The 2sσ level of NHe⁸⁺ at R = 1.5 bohr

An electron in ℝ³ has H = −½Δ − 7/r_A − 2/r_B in atomic units, with A and B fixed 1.5 apart. In ξ = (r_A+r_B)/1.5 and η = (r_B−r_A)/1.5, 2sσ has axial angular momentum m = 0, one node in ξ and no node in η. We enclose the 2sσ eigenvalue E.

Bounds are rounded outwards (lower ones down, upper ones up). Gaps and percentages come from the printed numbers, unless stated otherwise.

At R = 0 the level is the 2s state of charge 9, at −81/8. At large R, 2sσ becomes A's n = 2 parabolic state with n₁ = 1, n₂ = 0, at −49/8. The multipole series −49/8 − 2/R + 6/(7R²) − 12/(49R³) estimates −7.14994, without proof.

With E = −(8/9)p², 2r_Ar_B(H−E) splits into
X = −∂(ξ²−1)∂ + p²(ξ²−1) − 13.5ξ on ξ > 1 and Y = −∂(1−η²)∂ + p²(1−η²) − 7.5η on |η| < 1.
Let α be X's second eigenvalue, and β Y's lowest. Both grow with p, and they cancel at the p of 2sσ. So any p and λ with α ≥ λ ≥ −β prove E ≥ −(8/9)p², and the reverse inequalities prove the reverse.

For a lower bound take p = 2.85 and λ = 1.6, and put ν = 13.5/2p = 45/19 and x = 5.7(ξ−1). Expand in Laguerre functions, f = e^(−x/2) Σ cₖLₖ(x). X is the diagonal 11.4(k+1/2) − ν(ν−1) − 13.5, plus D†D with D = x d/dx + x/2 − 26/19. D†D is a sum of squares that link neighbouring k. Dropping the squares that reach k ≥ 3 can only lower X − 1.6. It leaves a diagonal tail ≥ 21.5 and this form, exact in the proof and rounded here:
−12.64c₀² − 1.241c₁² + 10.16c₂² + (1.368c₀ + c₁)² + (0.3684c₁ + 2c₂)².
Gaussian elimination, here and below on the exact form, gives the pivots −10.8 (c₀), 0.0686 (c₁), 6.25 (c₂). Each negative one counts an eigenvalue under λ, and with one negative pivot, α ≥ 1.6.

On series Σ (2l+1)uₗPₗ(η) of Legendre polynomials, Y + 1.6 has the form Σ [(2l+1)(l²+l−5.9)uₗ² + 7.5(l+1)(uₗ−uₗ₊₁)² + 8.1225(l+1)(l+2)(uₗ−uₗ₊₂)²/(2l+3)]. Dropping the squares that reach l ≥ 6 leaves a tail ≥ 36.1 and this symmetric 6×6 band matrix:
l | diagonal | to l+1 | to l+2 | pivot
0 | 7.015 | −7.5 | −5.415 | 7.02
1 | 20.55 | −15 | −9.747 | 12.5
2 | 57.34 | −22.5 | −13.92 | 18.7
3 | 123.0 | −30 | −18.05 | 35.3
4 | 208.3 | −37.5 | – | 99.7
5 | 320.7 | – | – | 266
With no negative pivot, β ≥ −1.6 and E ≥ −(8/9)(2.85)² ≥ −7.22.

For an upper bound keep every square, but set the coefficients with k ≥ 3 or l ≥ 6 to zero, which can only raise α and β. At p = 2.83, λ = 1.5 and ν = 675/283, X − 1.5 gives
−12.64c₀² − 1.324c₁² + 9.996c₂² + (1.385c₀ + c₁)² + (0.3852c₁ + 2c₂)² + (−0.6148c₂)²,
with pivots −10.7 (c₀), 0.00342 (c₁), −159 (c₂), so α < 1.5. Y + 1.5 gives Σ [(2l+1)(l²+l−6)uₗ² + 7.5(l+1)(uₗ−uₗ₊₁)² + 8.0089(l+1)(l+2)(uₗ−uₗ₊₂)²/(2l+3)], which is about −14 at (u₀, u₁, u₂, u₃, u₄, u₅) = (23, 16, 8, 3, 1, 0). So β < −1.5 and E < −7.11.

Keeping N Laguerre and L Legendre terms, and tuning p, gives these bounds on E. The spreads are the distances between the two bounds on α, and on β, at the true p.
N | L | α spread | β spread | lower | upper | gap/(−E) | time
0 | 0 | – | – | −12.5 | none | – | 5 ms
3 | 2 | 0.001 | 7 | −10.4 | −6.1 | 60% | 9 ms
3 | 4 | 0.001 | 0.9 | −7.62 | −7.09 | 7.4% | 7 ms
3 | 6 | 0.001 | 0.01 | −7.1581 | −7.1502 | 0.11% | 8 ms
3 | 8 | 0.001 | 5×10⁻⁵ | −7.15130 | −7.15072 | 0.0081% | 8 ms
4 | 8 | 2×10⁻⁵ | 5×10⁻⁵ | −7.150906 | −7.150867 | 0.00055% | 6 ms
5 | 10 | 1×10⁻⁶ | 6×10⁻⁸ | −7.15087219 | −7.15087166 | 7.4×10⁻⁶% | 8 ms
The first row, with no squares, solves 6p + 6.75/p − 45.5625/p² = 21. With long cuts but one whole group of squares omitted, the bound is −8.88 without p²(1−η²) (24% too low), −7.99 without 7.5(1−η) (12% too low) and −7.78 without D†D (8.8% too low). The estimate −7.14994 was 0.013% too high.

Uncertified, the eigenfunctions of X and Y for 2sσ have ⟨ξ⟩ = 1.516, ⟨ξ²⟩ = 2.481, ⟨η⟩ = 0.835 and ⟨η²⟩ = 0.724. So ⟨1/r_A⟩ = (4/3)(1.516 + 0.835)/(2.481 − 0.724) = 1.78, ⟨1/r_B⟩ = (4/3)(1.516 − 0.835)/(2.481 − 0.724) = 0.517. Their unrounded values give ⟨−½Δ⟩ = 6.37 and, by the virial theorem, dE/dR = 0.52.

Changing the number of η nodes from 0, cuts that reach a gap of 0.01% before rounding give:
level | ξ, η nodes | p | N | L | E
2sσ | 1, 0 | 2.8 | 4 | 7 | [−7.1514, −7.1508]
3pσ | 1, 1 | 2.1 | 4 | 8 | [−3.8732, −3.8731]
4dσ | 1, 2 | 1.8 | 4 | 8 | [−2.8475, −2.8474]
5fσ | 1, 3 | 1.4 | 5 | 8 | [−1.8218, −1.8216]
6gσ | 1, 4 | 1.1 | 6 | 9 | [−1.1650, −1.1649]